The order of the low levels of BHeH⁶⁺ (line, R = 0.6 bohr)

Two electrons move in the continuum around fixed nuclei: B, H and He lie on a line in that order, with spacing R, where R = 0.6. In atomic units Ĥ = h₁ + h₂ + 1/r₁₂, with h = −∇²/2 − 5/r_B − 1/r_H − 2/r_He. Energies omit the nuclear repulsion, 2/0.6 + 5/0.6 + 10/1.2 = 20. The point group is C∞v, of whose rotations about the z axis only multiples of 45° are used to sort the states. Levels are numbered 1¹Σ⁺, 2¹Σ⁺, … in each sector. How much of their order can be proved?

Bounds are rounded outwards (lower ones down, upper ones up). Gaps come from the printed numbers.

The states of h below −1.65 are counted by the eigenvalues above 1 of its Birman–Schwinger kernel. Expanding that in 1950 Sturmians, with a bound on the rest, shows that eigenvalue number 30 is at most 0.974, so there are only 29: 9×σ + 6×π + 3×δ + φ. Gaussian orbitals |i⟩ approximate those, and 4×σ + 2×π more allow for correlation. Bounds on their residuals prove h ≥ Σ eᵢ|i⟩⟨i| − 1.65(1 − P), where P projects on all 37. These are the main ones used below, with their radius about the centre of charge, their mean inverse distance from each kind of centre (which shows where they sit) and their e:

orbital | √⟨r²⟩ | ⟨1/r_B⟩ | ⟨1/r_H⟩ | ⟨1/r_He⟩ | e
1σ | 0.489 | 4.97 | 1.75 | 0.86 | −15.890
2σ | 0.783 | 1.36 | 2.16 | 2.08 | −8.184
1π | 0.947 | 1.39 | 1.24 | 0.86 | −5.801
3σ | 1.25 | 1.35 | 1.01 | 0.70 | −5.133
4σ | 1.1 | 1.24 | 1.25 | 1.57 | −4.646
2π | 1.4 | 0.85 | 0.88 | 0.90 | −3.586
5σ | 1.7 | 0.74 | 0.88 | 0.82 | −3.486
1δ | 1.6 | 0.74 | 0.73 | 0.63 | −3.121
3π | 2.1 | 0.69 | 0.65 | 0.52 | −2.867

Without repulsion a configuration has its bare energy, the sum of its e. A state with an electron outside P is only known to lie above −15.890 − 1.65 = −17.540, a ceiling on every bound from these orbitals. Bazley's projection restores part of the repulsion: by Cauchy–Schwarz, 1/r₁₂ is at least the operator that is (Q r₁₂ Q)⁻¹ on a set Q of configurations and 0 elsewhere, so that replacement lowers every level. Here Q holds all 1369 products, and the true Ĥ in the same space gives upper bounds (46 s). Each gap is relative to the level's distance below the one-electron ion at −15.886.

level | leading configuration (uncertified) | its bare energy | lower | upper | gap
1¹Σ⁺ | (1σ)² 98% | −15.890 − 15.890 = −31.780 | −29.095 | −28.809 | 2.2%
1³Σ⁺ | 1σ 2σ 99% | −15.890 − 8.184 = −24.074 | −22.993 | −22.973 | 0.28%
2¹Σ⁺ | 1σ 2σ 97% | −15.890 − 8.184 = −24.074 | −22.830 | −22.765 | 0.94%
1³Π | 1σ 1π 98% | −15.890 − 5.801 = −21.691 | −20.534 | −20.501 | 0.72%
1¹Π | 1σ 1π 96% | −15.890 − 5.801 = −21.691 | −20.423 | −20.352 | 1.6%
2³Σ⁺ | 1σ 3σ 96% | −15.890 − 5.133 = −21.023 | −19.981 | −19.948 | 0.81%
3¹Σ⁺ | 1σ 3σ 94% | −15.890 − 5.133 = −21.023 | −19.863 | −19.779 | 2.2%
3³Σ⁺ | 1σ 4σ 96% | −15.890 − 4.646 = −20.536 | −19.595 | −19.557 | 1.0%
4¹Σ⁺ | 1σ 4σ 93% | −15.890 − 4.646 = −20.536 | −19.467 | −19.367 | 2.9%
4³Σ⁺ | 1σ 5σ 97% | −15.890 − 3.486 = −19.376 | −18.723 | −18.703 | 0.71%
2³Π | 1σ 2π 96% | −15.890 − 3.586 = −19.476 | −18.714 | −18.684 | 1.1%
5¹Σ⁺ | 1σ 5σ 95% | −15.890 − 3.486 = −19.376 | −18.706 | −18.674 | 1.1%
2¹Π | 1σ 2π 94% | −15.890 − 3.586 = −19.476 | −18.690 | −18.647 | 1.6%
1³Δ | 1σ 1δ 97% | −15.890 − 3.121 = −19.011 | −18.353 | −18.304 | 2.0%
1¹Δ | 1σ 1δ 96% | −15.890 − 3.121 = −19.011 | −18.351 | −18.299 | 2.2%
3³Π | 1σ 3π 95% | −15.890 − 2.867 = −18.757 | −18.150 | −18.127 | 1.0%
3¹Π | 1σ 3π 92% | −15.890 − 2.867 = −18.757 | −18.126 | −18.088 | 1.7%

The same calculation puts every other level at −17.940 or above, so exactly 5·1 + 4·2 + 4·3 + 4·6 = 49 states lie lower, counting each level's spin and spatial degeneracy. The proved order is 1¹Σ⁺ < 1³Σ⁺ < 2¹Σ⁺ < 1³Π < 1¹Π < 2³Σ⁺ < 3¹Σ⁺ < 3³Σ⁺ < 4¹Σ⁺ < {4³Σ⁺, 2³Π, 5¹Σ⁺, 2¹Π} < {1³Δ, 1¹Δ} < 3³Π < 3¹Π, with chains of overlapping enclosures in braces. Within braces, 4³Σ⁺ lies below 2¹Π. Repulsion puts 4³Σ⁺ below 2¹Π, although 1σ 5σ starts 0.100 above 1σ 2π.

Separate Temple–Lehmann bounds with correlated Gaussians narrow 1¹Σ⁺ to [−28.8237784, −28.8237679], 1³Σ⁺ to [−22.974576, −22.974425] and 1³Π to [−20.506148, −20.505285].

Where one configuration makes up at least half of both a triplet and a singlet of the same symmetry, the best of these enclosures test Hund's rule. The means are those of the pure configuration in each spin:

configuration | levels | ⟨r₁₂⟩ | ⟨1/r₁₂⟩ | singlet − triplet | lower level
1σ 2σ | 1³Σ⁺, 2¹Σ⁺ | 1.03, 0.970 | 1.13, 1.38 | [0.144425, 0.209576] | triplet
1σ 1π | 1³Π, 1¹Π | 0.964, 0.900 | 1.24, 1.45 | [0.082285, 0.154148] | triplet
1σ 3σ | 2³Σ⁺, 3¹Σ⁺ | 1.09, 1.05 | 1.11, 1.34 | [0.085, 0.202] | triplet
1σ 4σ | 3³Σ⁺, 4¹Σ⁺ | 1.26, 1.24 | 0.987, 1.19 | [0.090, 0.228] | triplet
1σ 5σ | 4³Σ⁺, 5¹Σ⁺ | 1.74, 1.73 | 0.692, 0.727 | [−0.003, 0.049] | undecided
1σ 2π | 2³Π, 2¹Π | 1.48, 1.47 | 0.813, 0.857 | [−0.006, 0.067] | undecided
1σ 1δ | 1³Δ, 1¹Δ | 1.58, 1.58 | 0.734, 0.741 | [−0.047, 0.054] | undecided
1σ 3π | 3³Π, 3¹Π | 1.93, 1.92 | 0.653, 0.702 | [0.001, 0.062] | triplet